Blume–Emery–Griffiths model on the body-centred tetragonal lattice, with J₁, J₂, K₁, h and D

The infinite body-centred tetragonal lattice consists of the integer points (x, y, z) with all three coordinates even or all odd, with metric R² = x² + y² + 3z². Each site has a spin S = 0 or ±1, and H = Σ J SᵢSⱼ + Σ K Sᵢ²Sⱼ² + Σ D Sᵢ² − Σ h Sᵢ, counting each pair once, with couplings labelled by symmetry class.

class | R² | example | pairs per site
1 | 4 | (0,0,0) to (2,0,0) | 2
2 | 5 | (0,0,0) to (1,1,1) | 4

Bound the ground-state energy per site, E₀, for (J₁, J₂, K₁, h, D) = (12, 6, 8, 8, 9), (3, 1, 1, 10, 3), (4, 3, 2, 40, 1) and (−4, 1, 1, 1, −1).

With spatial averages M = ⟨S⟩, Q = ⟨S²⟩, C = ⟨SᵢSⱼ⟩ and X = ⟨Sᵢ²Sⱼ²⟩, the energy per site is E = 2J₁C₁ + 4J₂C₂ + 2K₁X₁ − hM + DQ. An inequality that holds in every state of a small cluster can be averaged over all the cluster's symmetry images. That makes it a linear constraint on these moments in any configuration, periodic or not. Below, a, b, c, … are the values on a cluster's sites, in order, and brackets give the classes of their pairs. Each step adds a constraint that the last optimum violates, and minimizes E again. The steps were picked from a wider search, with the final certificate known.

For (12, 6, 8, 8, 9), E = −8M + 9Q + 24C₁ + 24C₂ + 16X₁. Term by term, E ≥ −56 at the moments (M, Q, C₁, C₂, X₁) = (1, 0, −1, −1, 0).
On the site a (0,0,0), the integer N = a has ⟨N⟩ = M and ⟨N²⟩ = Q, so N(N−1) ≥ 0 gives L₁ = −M + Q ≥ 0. It was −1 at the last optimum; now linear programming gives E ≥ −48 at (0, 0, −1, −1, 0).
On (0,0,0), (1,1,1) [in class 2], (a+b)(a+b−1) ≥ 0 gives L₂ = −M + Q + C₂ ≥ 0. It was −1; now E ≥ −40 at (−1, 0, −1, −1, 0).
On the sites of L₂, (a+b)(a+b+1) ≥ 0 gives L₃ = M + Q + C₂ ≥ 0. It was −2; now E ≥ −39 at (0, 1, −1, −1, 0).
On (0,0,0), (2,0,0) [in class 1], ab + a²b² ≥ 0 in all 3² states, so L₄ = C₁ + X₁ ≥ 0. It was −1; now E ≥ −23 at (0, 1, −1, −1, 1).
On the tetrahedron a (0,0,0), b (2,0,0), c (1,−1,1), d (1,1,1) [ab, cd in class 1; ac, ad, bc, bd in 2], N = a+b+c+d has ⟨N⟩ = 4M and ⟨N²⟩ = 4Q + 4C₁ + 8C₂, so N(N−1) ≥ 0 gives L₅ = −M + Q + C₁ + 2C₂ ≥ 0. It was −2; now E ≥ −13/3 at (−1/3, 1, 0, −2/3, 0).
On the sites of L₄, −a² − b² + a²b² ≥ −1 in all 3² states, so L₆ = 1 − 2Q + X₁ ≥ 0. It was −1; now E ≥ −13/6 at (−1/6, 1/2, 0, −1/3, 0).
On the sites of L₅, N = a+b+c+d has ⟨N⟩ = 4M and ⟨N²⟩ = 4Q + 4C₁ + 8C₂, so N(N+1) ≥ 0 gives L₇ = M + Q + C₁ + 2C₂ ≥ 0. It was −1/3; now E ≥ −3/2 at (0, 1/2, 0, −1/4, 0).
The certificate is E + 3/2 = 12L₄ + 10L₅ + (3/2)L₆ + 2L₇ + (5/2)X₁, in which no term is negative. From above, a search of periodic cells suggests S = −1 where x + y + z ≡ 0 mod 4; S = +1 for 1; otherwise S = 0 (4-site cell). Per cell SᵢSⱼ sums to 0 over 8 and −4 over 16 pairs, which matches the optimum, so E₀ = −3/2.
Relative to the ordering energy (a uniformly random configuration’s energy minus this one’s), 118/9 + 3/2 = 263/18, the gap went 373%, 318%, 263%, 257%, 147%, 19%, 4.6%, 0, and dropping one constraint reopens it to 82% (L₄), 74% (L₅), 10% (L₆) or 4.6% (L₇). For general couplings the multipliers are 2J₁ − 2J₂ on L₄, (2J₂ + h)/2 on L₅, (2J₂ − D)/2 on L₆, (2J₂ − h)/2 on L₇ and (2J₂ + 4K₁ + D − 4J₁)/2 on X₁. Varying h alone, the proof holds for −12 ≤ h ≤ 12.

For (3, 1, 1, 10, 3), E = −10M + 3Q + 6C₁ + 4C₂ + 2X₁. With L₁ to L₇, E ≥ −9 at (1, 1, −1, 1/2, 1).
On the sites of L₄, (a+b)(a+b−1) ≥ 0 gives L₈ = −M + Q + C₁ ≥ 0. It was −1; now E ≥ −5 at (1, 1, 0, 0, 1).
On (0,0,0), (2,0,0), (1,1,1) [ab in 1; ac, bc in 2], (2a+2b+c−1)(2a+2b+c−2) ≥ 0 gives L₉ = 2 − 15M + 9Q + 8C₁ + 8C₂ ≥ 0. It was −4; now E ≥ −3 at (1, 1, 0, 1/2, 1).
On the sites of L₉, (a+b+c−1)(a+b+c−2) ≥ 0 gives L₁₀ = 2 − 9M + 3Q + 2C₁ + 4C₂ ≥ 0. It was −2; now E ≥ −23/8 at (3/8, 5/8, −1/4, 0, 1/4).
On the sites of L₅, N = a+b+c+d has ⟨N⟩ = 4M and ⟨N²⟩ = 4Q + 4C₁ + 8C₂, so (N−1)(N−2) ≥ 0 gives L₁₁ = 1 − 6M + 2Q + 2C₁ + 4C₂ ≥ 0. It was −1/2; now E ≥ −5/2 at (1/2, 1/2, 0, 1/4, 0).
The certificate is E + 5/2 = (3/4)L₄ + (5/4)L₆ + (13/4)L₈ + (1/4)L₁₀ + (3/4)L₁₁. Take S = +1 where x − y ≡ 0 mod 4; otherwise S = 0 (2-site cell). Per cell SᵢSⱼ sums to 0 over 4 and 2 over 8 pairs, which matches the optimum, so E₀ = −5/2.
Relative to the ordering energy, 26/9 + 5/2 = 97/18, the gap went 121%, 46%, 9.3%, 7.0%, 0, and dropping one constraint reopens it to 15% (L₆), 34% (L₈) or 7.0% (L₁₁). Dropping just L₄ or L₁₀ costs nothing. As C₁ = −(1/2)L₄ + (1/2)L₆ + (3/2)L₈ − (1/2)L₁₀ + (1/2)L₁₁, any configuration within ε of E₀ has −2ε ≤ C₁ ≤ (2/3)ε.

For (4, 3, 2, 40, 1), E = −40M + Q + 8C₁ + 12C₂ + 4X₁. With L₁ to L₁₁, E ≥ −23 at (1, 1, 0, 1, 1).
On the sites of L₄, (a+b−1)(a+b−2) ≥ 0 gives L₁₂ = 1 − 3M + Q + C₁ ≥ 0. It was −1; now E ≥ −21 at (1, 1, 1, 1/2, 1).
On the sites of L₂, (a+b−1)(a+b−2) ≥ 0 gives L₁₃ = 1 − 3M + Q + C₂ ≥ 0. It was −1/2; now E ≥ −175/9 at (7/9, 1, 1/3, 1/3, 1).
On the sites of L₂, −a − b + ab ≥ −1 in all 3² states, so L₁₄ = 1 − 2M + C₂ ≥ 0. It was −2/9; now E ≥ −145/8 at (5/8, 7/8, 0, 1/4, 3/4).
On the sites of L₅, N = a+b+c+d has ⟨N⟩ = 4M and ⟨N²⟩ = 4Q + 4C₁ + 8C₂, so (N−2)(N−3) ≥ 0 gives L₁₅ = 3 − 10M + 2Q + 2C₁ + 4C₂ ≥ 0. It was −1/2; now E ≥ −69/4 at (3/4, 3/4, 1/2, 1/2, 1/2).
The certificate is E + 69/4 = L₁ + 4L₆ + (7/2)L₁₂ + 3L₁₄ + (9/4)L₁₅. Take S = 0 where x + y + z ≡ 0 mod 4; otherwise S = +1 (4-site cell). Per cell SᵢSⱼ sums to 4 over 8 and 8 over 16 pairs, which matches the optimum, so E₀ = −69/4.
Relative to the ordering energy, 22/9 + 69/4 = 709/36, the gap went 29%, 19%, 11%, 4.4%, 0, and dropping one constraint reopens it to 19% (L₆), 9.5% (L₁₂), 1.3% (L₁₄) or 4.4% (L₁₅). Dropping just L₁ costs nothing. For general couplings the multipliers are 4K₁ + D − 2J₁ on L₁, 2K₁ on L₆, (h − 8J₂ − 4K₁ − D)/2 on L₁₂, h − 4J₁ − 4J₂ − 4K₁ − D on L₁₄ and (4J₁ + 8J₂ + 4K₁ − h + D)/4 on L₁₅. Varying h alone, the proof holds for 37 ≤ h ≤ 49. Below 37 the structure is beaten by S = +1 where x − y ≡ 0 mod 4; otherwise S = 0 (2-site cell), with moments (1/2, 1/2, 0, 1/4, 0). Above 49 it is beaten by S = +1 everywhere, with moments (1, 1, 1, 1, 1).

For (−4, 1, 1, 1, −1), E = −M − Q − 8C₁ + 4C₂ + 2X₁. With L₁ to L₁₅, E ≥ −11 at (0, 1, 1, −1, 1).
The certificate is E + 11 = 2L₂ + L₃ + 2L₆ + 8(1 − C₁) + (1 + C₂). Take S = −1 where x ≡ 0 mod 2; otherwise S = +1 (2-site cell). Per cell SᵢSⱼ sums to 4 over 4 and −8 over 8 pairs, which matches the optimum, so E₀ = −11.
Relative to the ordering energy, 2/9 + 11 = 101/9, dropping one constraint reopens the gap to 3.0% (L₂) or 18% (L₆). Dropping just L₃ costs nothing. The simpler choice of S = +1 everywhere has moments (1, 1, 1, 1, 1), so the certificate's nonzero terms are L₂ = 1, L₃ = 3 and 1 + C₂ = 2, and it lies 2·1 + 3 + 2 = 7 above the lower bound.

The searches whose results were kept took 0.6 s.